A strict-correlation bound on the ground state of three electrons hopping on 8 sites in a row

A finite lattice model has three spin-½ electrons, at most two per site. The sites are at A 0, B 1, C 2, D 3, E 4, F 5, G 6, H 7. The screened pair energy 100 exp(−r/2)/r is rounded to w = 61, 18, 7, 3, 2, 1, 0 at distances r = 1, 2, 3, 4, 5, 6, 7. A pair on one site has w = 90. A trap 18r² around D gives the rounded site energies v = A 162, B 72, C 18, D 0, E 18, F 72, G 162, H 288. With n_i counting the particles on site i, the Hamiltonian is Ĥ = T + Σ v_i n_i + W, where W is the total repulsion and T hops with amplitude −t = −5 along the bonds AB, BC, CD, DE, EF, FG, GH. E₀ is its lowest eigenvalue.

Bounds are rounded outwards (lower ones down, upper ones up). Gaps come from the printed numbers.

The pair energies are
   A  B  C  D  E  F  G  H
A 90 61 18  7  3  2  1  0
B    90 61 18  7  3  2  1
C       90 61 18  7  3  2
D          90 61 18  7  3
E             90 61 18  7
F                90 61 18
G                   90 61
H                      90

Upper bounds. Without hopping, a best configuration (list of occupied sites) is BDE, with repulsion 18 + 7 + 61 = 86 and site energy 90, so E₀ ≤ 176. A trial vector from diagonalizing 224 states of least |S_z| gives E₀ ≤ 161.90, with ⟨n⟩ = A 0.001, B 0.26, C 0.83, D 0.81, E 0.83, F 0.26, G 0.001, H 6×10⁻⁷ (rounding makes them total 2.99). Gaps are relative to the 14.10 that hopping gains.

Lower bounds. For any potential u, Ĥ = (T + Σ (v_i + u_i) n_i) + (W − Σ u_i n_i). The first part describes free fermions, and is at least the sum of its lowest filled levels, which are rounded down here. The second is classical, and is at least its minimum over the 112 configurations.
1. Take u = 0. The filled levels sum to −2·2.49 + 17.53 = 12.55. The classical minimum is 10, at ADH (tied with AEH). So E₀ ≥ 22.55 (gap 988%).
2. Take u = −v, which leaves bare hopping. The filled levels sum to −2·9.40 − 7.67 = −26.47. The classical minimum is 86 + 90 = 176, at BDE (tied with CDE and CDF). So E₀ ≥ 149.53 (gap 88%).
3. Take the mean field of the trial occupations, Σ_{j≠i} w_ij ⟨n_j⟩ + 45⟨n_i⟩, rounded and shifted: u = (25, 69, 104, 132, 104, 69, 25, 0). The filled levels sum to 2·117.47 + 120.74 = 355.68. The classical minimum is 39 − 270 = −231, at BDF. So E₀ ≥ 124.68 (gap 264%).
4. Maximize over u, which is Kohn–Sham theory with the strictly correlated functional, and round: u = (12, 45, 99, 113, 99, 45, 12, 0). The filled levels sum to 2·106.63 + 111.79 = 325.05. The classical minimum is 39 − 210 = −171, at ACE (tied with BDE, CCE, CDE, CDF, CEE, CEG and CEH). So E₀ ≥ 154.05 (gap 56%).

Before u is rounded, mixtures of the free ground states and of the classical minima share one density, A 0.002, B 0.36, C 0.64, D 0.99, E 0.64, F 0.36, G 0.002, H ≈0 (uncertified; rounding makes them total 2.99). The determinant of the filled levels is itself a trial state, with energy at most 180.6, which is worse than not hopping at all. The gap of 7.85 has two sources: the trial vector lies 5.40 above step 4's sum of levels and 2.45 above its classical minimum. Eight of the vector's likeliest configurations are
configuration | repulsion W | Σu | W − Σu above its minimum | probability
CDE | 61 + 18 + 61 = 140 | 311 | 0 | 0.356
CDF | 61 + 7 + 18 = 86 | 257 | 0 | 0.179
BDE | 18 + 7 + 61 = 86 | 257 | 0 | 0.179
CEE | 18 + 18 + 90 = 126 | 297 | 0 | 0.079
CCE | 90 + 18 + 18 = 126 | 297 | 0 | 0.079
BDF | 18 + 3 + 18 = 39 | 203 | 7 | 0.049
CEF | 18 + 7 + 61 = 86 | 243 | 14 | 0.018
BCE | 61 + 7 + 18 = 86 | 243 | 14 | 0.018

Changing the hopping, with u optimized anew and each gap relative to that hopping's gain:
t | E₀ ≥, with u = 0 | E₀ ≥, best u | E₀ ≤ | gap
1 | 27.7 | 171.65 | 174.07 | 125%
3 | 25.9 | 162.90 | 168.52 | 75%
5 | 22.5 | 154.05 | 161.90 | 56%
10 | 10.0 | 131.24 | 143.05 | 36%
30 | −62.3 | 35.90 | 55.13 | 16%
100 | −384.6 | −317.44 | −288.52 | 6.2%